Ground state of a quantum graph with four independent loops and two Dirichlet ends

The wires are AB, BD, BH, CE, DF, EH, DO of length 2; AC, FG, EO of length 3; AF, CG, GH of length 6. On each, the Hamiltonian is −d²/dx². At an end marked O, ψ = 0. At the vertices A to H, ψ is continuous and its outgoing slopes add up to zero. Bound the lowest level λ₁.

Bounds are rounded outwards (lower ones down, upper ones up), and the tabulated energies are rounded up. Gaps come from the printed bounds.

The total length is 41, and every point has two routes to O that share no wire, so rearrangement onto an interval gives λ₁ ≥ π²/1681 ≥ 0.00587.

The torsion function w solves −w″ = 1. Its vertex values, named after the vertices, obey Σ(own − neighbour's)/ℓ = Σℓ/2, summed over a vertex's wires, of lengths ℓ:

6A − 3B − 2C − F = 33
−A + 3B − D − H = 6
−2A + 6C − 3E − G = 33
−B + 3D − F = 6
−3C + 8E − 3H = 21
−A − 3D + 6F − 2G = 33
−C − 2F + 4G − H = 45
−3B − 3E − G + 7H = 30

So (A, B, C, D, E, F, G, H) = (5376, 4730, 5224, 3405, 4017, 5011, 5934, 4935)/79.

wire | ℓ | w, with x from the first end | maximum | ∫w | ∫w²
AB | 2 | 5376/79 − 244x/79 − x²/2 | 68.05 at A | 128.6 | 8278.98
AC | 3 | 5376/79 + 407x/474 − x²/2 | 68.42 at x = 407/474 | 203.5 | 13807.49
AF | 6 | 5376/79 + 1057x/474 − x²/2 | 70.54 at x = 1057/474 | 412.4 | 28373.02
BD | 2 | 4730/79 − 1167x/158 − x²/2 | 59.87 at B | 103.6 | 5417.69
BH | 2 | 4730/79 + 363x/158 − x²/2 | 62.47 at H | 123.0 | 7566.70
CE | 2 | 5224/79 − 1049x/158 − x²/2 | 66.13 at C | 117.6 | 6958.69
CG | 6 | 5224/79 + 1066x/237 − x²/2 | 76.24 at x = 1066/237 | 441.7 | 32570.84
DF | 2 | 3405/79 + 882x/79 − x²/2 | 63.43 at F | 107.2 | 5814.66
EH | 2 | 4017/79 + 538x/79 − x²/2 | 62.47 at H | 114.0 | 6518.63
FG | 3 | 5011/79 + 2557x/474 − x²/2 | 75.11 at G | 210.1 | 14743.77
GH | 6 | 5934/79 + 141x/158 − x²/2 | 75.51 at x = 141/158 | 430.7 | 31014.56
DO | 2 | 3405/79 − 3247x/158 − x²/2 | 43.10 at D | 43.8 | 1267.48
EO | 3 | 4017/79 − 2441x/158 − x²/2 | 50.85 at E | 78.5 | 2701.96

For a positive function, the least value of −w″/w is a lower bound (Barta), so λ₁ ≥ 1/max w ≥ 0.01311. As a trial state, w gives λ₁ ≤ ∫w/∫w² ≈ 2515/165034, at most 0.01524.

Grounding one more vertex (ψ = 0 there) gives a lowest level of at most λ₂. The new torsion function peaks at 35.73 for A, 36.88 for B, 33.90 for C, 45.64 for D, 41.19 for E, 34.88 for F, 31.38 for G and 34.82 for H. With G grounded it has A = 105408/3421, B = 90128/3421, C = 91690/3421, D = 58815/3421, E = 75477/3421, F = 5981/311, H = 7785/311 and peaks on AF, so Barta gives λ₂ ≥ 0.0318.

With more digits, the energy of w is 2514.847/165034.5 ≈ 0.0152383, and its variance is 41/165034.5 − 0.0152383² ≈ 1.623×10⁻⁵. Temple's bound is 0.0152383 − 1.623×10⁻⁵/(0.0318 − 0.0152383), so λ₁ ≥ 0.01425, above Barta's 0.01311. Each further step solves −v″ = w and replaces w by v. The table gives its energy and variance, and Temple's bound both with λ₂ ≥ 0.0318 and with λ₂ ≥ 0.114, which an exact count of levels proves.

step | upper | variance | lower, with 0.0318 | with 0.114 | smaller gap/upper | time so far
1 | 0.01524 | 1.623×10⁻⁵ | 0.01425 | 0.01507 | 1.1% | 1 ms
2 | 0.015205161 | 3.2×10⁻⁸ | 0.01520323 | 0.01520483 | 0.0022% | 3 ms
3 | 0.0152049453 | 3.17×10⁻¹⁰ | 0.0152049261 | 0.0152049420 | 2.2×10⁻⁵% | 5 ms